Band minimum with Rashba spin–orbit coupling, in a hexagonal lattice with plane group p3

A spin-½ particle in the infinite plane has H = p² + 0.3 p₁σy − 0.3 p₂σx + V, where p₁ and p₂ are the components of −i∇ along ∇x and across it (on the side of ∇y), and

V = 0.1 C₁ + 0.1 C₂ + 0.05 C₃
C₁ = cos x + cos y + cos(x − y)
C₂ = sin x − sin y − sin(x − y)
C₃ = sin(2x − y) − sin(x − 2y) − sin(x + y)

The coordinates are the phases bᵢ·r of the cell's reciprocal basis, so ∇² = ∂x² + ∂x∂y + ∂y², with energies in units of ħ²b₁²/2m. Reciprocal vectors G = (h, j) have integer entries, and |G|² = h² + hj + j². Bound its least energy E₁ over all Bloch vectors.

Bounds are rounded outwards (lower ones down, upper ones up), and squared distances are rounded up. Percentages come from the printed numbers.

Term by term V ≥ −(0.1×3 + 0.1×3 + 0.05×3) = −0.75, and subdividing the cell proves V ≥ v = −0.41. First bound E₀, the least energy of p² + V, whose eigenfunction is positive and so fully symmetric.

function | t = p² | mean square
f₁ = 1 | 0 | 1
f₂ = cos x + cos y + cos(x − y) | 1 | 3/2
f₃ = sin x − sin y − sin(x − y) | 1 | 3/2
f₄ = cos(2x − y) + cos(x − 2y) + cos(x + y) | 3 | 3/2
f₅ = sin(2x − y) − sin(x − 2y) − sin(x + y) | 3 | 3/2
f₆ = cos 2x + cos 2y + cos(2x − 2y) | 4 | 3/2
f₇ = sin 2x − sin 2y − sin(2x − 2y) | 4 | 3/2
f₈ = sin(3x − y) − sin(2x − 3y) − sin(x + 2y) | 7 | 3/2
f₉ = sin(3x − 2y) − sin(2x + y) − sin(x − 3y) | 7 | 3/2

C₁f₁ = f₂
C₂f₁ = f₃
C₃f₁ = f₅
Vf₁ = 0.1 f₂ + 0.1 f₃ + 0.05 f₅
C₁f₂ = (3/2) f₁ + f₂ + f₄ + (1/2) f₆
C₂f₂ = −f₃ + (1/2) f₇
C₃f₂ = (1/2) f₈ + (1/2) f₉
Vf₂ = 0.15 f₁ + 0.1 f₂ − 0.1 f₃ + 0.1 f₄ + 0.05 f₆ + 0.05 f₇ + 0.025 f₈ + 0.025 f₉

Orthogonal to f₁ and f₂, p² + V ≥ t + v ≥ 1 − 0.41 = 0.59. So E = −0.044 is a lower bound if the Schur complement of p² + V − E on f₁ and f₂ is nonnegative. Each other function lowers that by at most the product of its couplings over t + v − E, which leaves [[a, b], [b, c]], with
a = 0.044 − 0.015/0.634 − 0.00375/2.634 ≥ 0.0189
c = 1.716 − 0.015/0.634 − 0.015/2.634 − 0.0075/3.634 − 0.001875/6.634 ≥ 1.6842
|b| = |0.15 + 0.015/0.634| ≤ 0.1737
As a > 0 and ac ≥ b², E₀ ≥ −0.044. From above, f₁ + u f₂ has energy (0.3 u + 1.65 u²)/(1 + 1.5 u²), and u = −0.09 gives E₀ ≤ −0.013. More functions give −0.03395 ≤ E₀ ≤ −0.03394.

Without V the least energy is min [p² − 0.3 |p|] = −0.0225, so E₁ ≥ −0.4325. Multiplying the minimizing spinor plane wave by that eigenfunction gives E₁ ≤ E₀ − 0.0225 ≤ −0.0564. Completing squares, H = (p₁ + 0.15σy)² + (p₂ − 0.15σx)² − 0.045 + V. A gauge field, even a matrix one, can't bring the kinetic energy below that of the spinor's modulus, so this diamagnetic inequality gives E₁ ≥ E₀ − 0.045 ≥ −0.0790. Or give a share s of p² to the spin terms and the rest to V, and add the two parts' least energies. These rows include the best of s = 0.1, 0.2, …, 0.9:

s | spin part ≥ | lattice part ≥ | E₁ ≥
0.2 | −0.1125 | −0.0431 | −0.1556
0.4 | −0.0563 | −0.0584 | −0.1147
0.6 | −0.0375 | −0.0883 | −0.1258

V's symmetries, with the spin turned to match, and time reversal leave 1/6 of the zone, a triangle with corners Γ = (0, 0), K′ = (2/3, −1/3) and K = (1/3, 1/3). Keep 74 spinor waves, and use H ≥ p² − 0.3 |p| − 0.41 on the rest, with |p| ≥ |G| − max |k|, in a Schur complement at energy 0.4, to get a lower matrix. Cut the domain into cells, and let μ be the lower matrix's least eigenvalue at k, which is at most the lowest band there. For any point c, μ − |k − c|² is concave in k, so its least value at the corners bounds the whole cell. With rounded entries, eight triangles give E₁ ≥ −0.0648:

corners | μ there | c | squared distance to c | least difference
Γ, (1/6, −1/12), (1/12, 1/12) | −0.0376, −0.0582, −0.0582 | (0.12, 0) | 0.0144, 0.0053, 0.0053 | −0.0635
(1/12, 1/12), (1/6, −1/12), (1/6, 1/24) | −0.0582, −0.0582, −0.0567 | (0.12, 0) | 0.0053, 0.0053, 0.0059 | −0.0635
(1/12, 1/12), (1/6, 1/24), (1/6, 1/6) | −0.0582, −0.0567, −0.0410 | (0.11, 0.07) | 0.0006, 0.0025, 0.0181 | −0.0592
(1/6, −1/12), (1/4, 0), (1/6, 1/24) | −0.0582, −0.0492, −0.0567 | (0.17, −0.03) | 0.0031, 0.0097, 0.0050 | −0.0617
(1/6, −1/12), (1/3, −1/6), (1/4, 0) | −0.0582, −0.0410, −0.0492 | (0.19, −0.06) | 0.0017, 0.0167, 0.0108 | −0.0600
(1/6, 1/24), (1/4, 0), (1/6, 1/6) | −0.0567, −0.0492, −0.0410 | (1/6, 1/24) | 0, 0.0053, 0.0157 | −0.0567
(1/6, 1/6), (1/3, −1/6), K | −0.0410, −0.0410, 0.0685 | (0.28, 0) | 0.0218, 0.0218, 0.1318 | −0.0633
(1/3, −1/6), K′, K | −0.0410, 0.0685, 0.0685 | (0.33, −0.03) | 0.0183, 0.1033, 0.1333 | −0.0648

Ritz's value at about (0.088, 0.086), found by the bisection below, gives E₁ ≤ −0.058201. The slack is the distance to the best upper bound, as a share of E₀ − E₁ ≈ 0.0243. Now bisect the worst cell repeatedly, each half keeping its parent's bound if that is better. Here the corner values and distances aren't rounded.

method | E₁ ≥ | slack | time
diamagnetic | −0.0790 | 86% | –
sharing, s = 0.4 | −0.1147 | 233% | –
one triangle | −0.0892 | 128% | 7 ms
eight triangles | −0.0634 | 21% | 71 ms
30 triangles | −0.05914 | 3.9% | 0.3 s
120 triangles | −0.058241 | 0.16% | 1.2 s
500 triangles | −0.058203 | 0.0082% | 5.3 s

So −0.058203 ≤ E₁ ≤ −0.058201. At Γ the band is at least −0.0376, so the minimum isn't there. The spin terms gain between 1.07 and 1.08 times what they do without V. At other couplings:

spin–orbit terms times | E₀ − E₁ | without V | a near-best k
0.5 | [0.0060, 0.0061] | 0.0056 | (0.05, 0.03)
1 | [0.0242, 0.0243] | 0.0225 | (0.09, 0.09)
1.5 | [0.0549, 0.0551] | 0.0506 | (0.14, 0.13)